Adsorption–desorption dynamics of a lattice gas with excluded distances

Each site of an infinite chain is empty (0) or holds a particle (1). There may be no pair of particles at distance 3. A configuration's weight has a factor 1/3 for each particle and 3 for each pair of particles at distance 2. A particle leaves at rate 1, and an empty site fills at the rate new weight/old weight. Bound the generator's gap Δ in equilibrium.

All bounds are rounded outwards (lower ones down, upper ones up). The percentage width comes from the printed bounds, as does the percentage after “at least”, which is rounded down.

Minus the generator is H = Σhᵢ, where hᵢ flips site i (the dot), and is a projector times the sum g of its two rates:
context | 0 → 1 | 1 → 0 | g
000·000 000·100 001·000 001·100 | 1/3 | 1 | 4/3
000·010 000·110 010·000 011·000 | 1 | 1 | 2
010·010 | 3 | 1 | 4
Elsewhere its value is forced.
The moves connect all fillings of 4 or more sites, so only constants are invariant.

Path coupling gives Δ ≥ κ if a one-site difference between two copies always heals faster, by κ, than it spreads. It spreads to a neighbour at the difference of that neighbour's two flip rates. The worst contexts, one for each net rate:
context | healing rate | spreading rates at offsets −3,−2,−1,1,2,3 | net
000000·000100 | 4/3 | 1/3, 2/3, 0, 0, 2, 1/3 | −2
000001·100010 | 4/3 | 1, 0, 0, 0, 0, 3 | −8/3
001000·000101 | 4/3 | 1/3, 2, 0, 0, 2, 0 | −3
001000·000100 | 4/3 | 1/3, 2, 0, 0, 2, 1/3 | −10/3
010001·100010 | 4/3 | 3, 0, 0, 0, 0, 3 | −14/3
So it fails.

On 2 free sites (in parentheses) between fixed ones, the nonzero blocks of H are
000(00,01,10,11)000: [[2,−1,−1,0], [−3,4,0,−1], [−3,0,4,−1], [0,−3,−3,6]]/3, eigenvalues 0, 4/3 (×2), 8/3
000(00,10)001 (and 3 more with this spectrum): [[1,−1], [−3,3]]/3, eigenvalues 0, 4/3
000(00,01)010 (and 9 more with this spectrum): [[1,−1], [−1,1]], eigenvalues 0, 2
000(00,01,10,11)100 (and 1 more with this spectrum): [[4,−1,−3,0], [−3,6,0,−3], [−3,0,4,−1], [0,−3,−3,6]]/3, eigenvalues 0, 4/3, 2, 10/3
001(00,01)010 (and 3 more with this spectrum): [[3,−3], [−1,1]], eigenvalues 0, 4

On 3 free sites, the slowest blocks of H are
000(000,001,010,011,100,101,110,111)000: [[3,−1,−1,0,−1,0,0,0], [−3,7,0,−1,0,−3,0,0], [−3,0,5,−1,0,0,−1,0], [0,−3,−3,9,0,0,0,−3], [−3,0,0,0,7,−3,−1,0], [0,−3,0,0,−3,7,0,−1], [0,0,−3,0,−3,0,9,−3], [0,0,0,−3,0,−3,−3,9]]/3, characteristic polynomial x(3x − 4)(x − 2)(3x − 10)(3x² − 14x + 12)(3x² − 22x + 36), eigenvalues 0, (7 − √13)/3, 4/3, 2, (11 − √13)/3, …
000(000,010,100,110)001 (and 1 more with this spectrum): [[2,−1,−1,0], [−3,4,0,−1], [−3,0,4,−1], [0,−3,−3,6]]/3, eigenvalues 0, 4/3 (×2), 8/3
000(000,100)011 (and 6 more with this spectrum): [[1,−1], [−3,3]]/3, eigenvalues 0, 4/3
000(000,001,010,011)100 (and 3 more with this spectrum): [[4,−1,−3,0], [−3,6,0,−3], [−3,0,4,−1], [0,−3,−3,6]]/3, eigenvalues 0, 4/3, 2, 10/3

The transfer matrix on 000, 001, 010, 011, 100, 101, 110, 111 is [[3,1,0,0,0,0,0,0], [0,0,3,1,0,0,0,0], [0,0,0,0,3,3,0,0], [0,0,0,0,0,0,3,3], [3,0,0,0,0,0,0,0], [0,0,3,0,0,0,0,0], [0,0,0,0,3,0,0,0], [0,0,0,0,0,0,3,0]]/3. From 9x⁸ − 9x⁷ − 9x⁶ + 9x⁵ − 3x⁴ − x³ − x² + x + 1 = 0 its top eigenvalue is 1.354, with left vector (1, 0.2463, 0.4006, 0.06065, 0.3535, 0.2960, 0.07791, 0.04481) and right (1, 1.061, 1.202, 0.7012, 0.7388, 0.8879, 0.5458, 0.4033). Unrounded, these give P(0000) = 0.31176, P(0001) = 0.11022, P(0010) = 0.09227, P(0011) = 0.01795, P(0100) = 0.09227, P(0101) = 0.11090, P(0110) = 0.01032, P(0111) = 0.00762, P(1000) = 0.11022, P(1010) = 0.11090, P(1100) = 0.01795, P(1110) = 0.00762.

Upper bounds. A test function Σₓe^(ikx)uₓ gives Δ ≤ f/S, its Dirichlet form over its variance, per site. Below, [w] is 1 where the string w occurs and 0 elsewhere. For u = [0] at k = π, f sums probability × rate × |change|² over one direction of each move that contributes: (1→0) 0.2467 × 1 × 1. S is the Fourier sum of the covariances at all distances, and both come from unrounded values. The best few distinct bounds from each length of string, with k the best multiple of π/2 or π/3 for each u:
u | mean | covariance at distance 0, 1, … | k | S | f | Δ ≤
[0] | 0.753 | 0.186, −0.0353, 0.0577 | π | 0.8371 | 0.2467 | 0.295
[00] | 0.532 | 0.249, 0.139, 0.0285 | 0 | 0.543 | 0.849 | 1.57
[01] | 0.221 | 0.172, −0.0489, 0.0620 | π | 0.8471 | 0.2826 | 0.334
[010] | 0.203 | 0.162, −0.0413, 0.0696 | π | 0.8197 | 0.2543 | 0.311
[101] | 0.111 | 0.0986, −0.0123, 0.0482 | π | 0.4156 | 0.3505 | 0.844
[0101] | 0.111 | 0.0986, −0.0123, 0.0482, −0.0123 | π | 0.4156 | 0.3505 | 0.844
Optimizing u on 4, 5, 6, 7, 9 sites (4, 6, 9, 18, 50 parameters, 0.08 s) gives Δ ≤ 0.256, 0.254, 0.254, 0.249, 0.249 at k = π.

Lower bounds. Let εₘ be the least nonzero level of m consecutive terms with the worst fixed boundary. Terms more than 3 apart commute, so their products are ≥ 0, and ‖h‖ ≤ 4. Squaring the block and adding its translates, as Knabe did, then gives Δ ≥ (mεₘ − 3² × 4)/(m − 3), which no length below makes positive. More flexibly, a semidefinite program makes Σᵢⱼhᵢhⱼ/(m − |i − j|) − γΣhᵢ/m + Y⊗1 − 1⊗Y ≥ 0 on the block, where Y acts on the excited states of m − 1 terms, within each class of strings that they connect. Over all translates Y cancels and only distant products are missing, so H² ≥ γH and Δ ≥ γ.
m | largest matrix | εₘ ≥ | that boundary | unknowns in Y | γ | seconds
4 | 12 | 0.8564 | 000…000 | 109 | none | 0.08
5 | 18 | 0.7495 | 000…000 | 341 | none | 0.1
6 | 27 | 0.6295 | 000…000 | 974 | none | 0.4
7 | 45 | 0.5609 | 000…000 | 2660 | 0.207 | 5
8 | 75 | 0.5049 | 000…000 | 7198 | 0.212 | 78
9 | 125 | 0.4687 | 000…000 | – | not run | 0.09

What mattered at m = 7. Each version of that inequality is limited by a worst block state (uncertified), whose products at distance 0, 1, … add up to about the best γ, in units of its energy. With Y = 0 it has 12, 12, 14, 23, 14, 12, 12% (100% in all before rounding) of its energy on successive terms, whereas Y forces equal shares.
version | % of its energy in the leading contexts | products by distance | γ
Y = 0 | 000·000: 38, 000·010: 13, 010·000: 13, 000·100: 10, the rest: 26 | 1.638, 0.014, −0.691, −1.016, 0.002, 0.001, 0.010 | none
no products beyond distance 3 | 000·000: 33, 000·010: 13, 010·000: 13, 000·100: 10, the rest: 31 | 1.6834, 0.0041, −0.5063, −1.1059 | 0.0753
full | 000·000: 34, 000·010: 16, 010·000: 16, 000·100: 9, the rest: 25 | 1.689, 0.001, −0.570, −0.926, 0.001, 0.001, 0.012 | 0.207

So 0.212 ≤ Δ ≤ 0.249, a width of 15% of the upper bound. The level ε₉ exceeds Δ by at least 88%.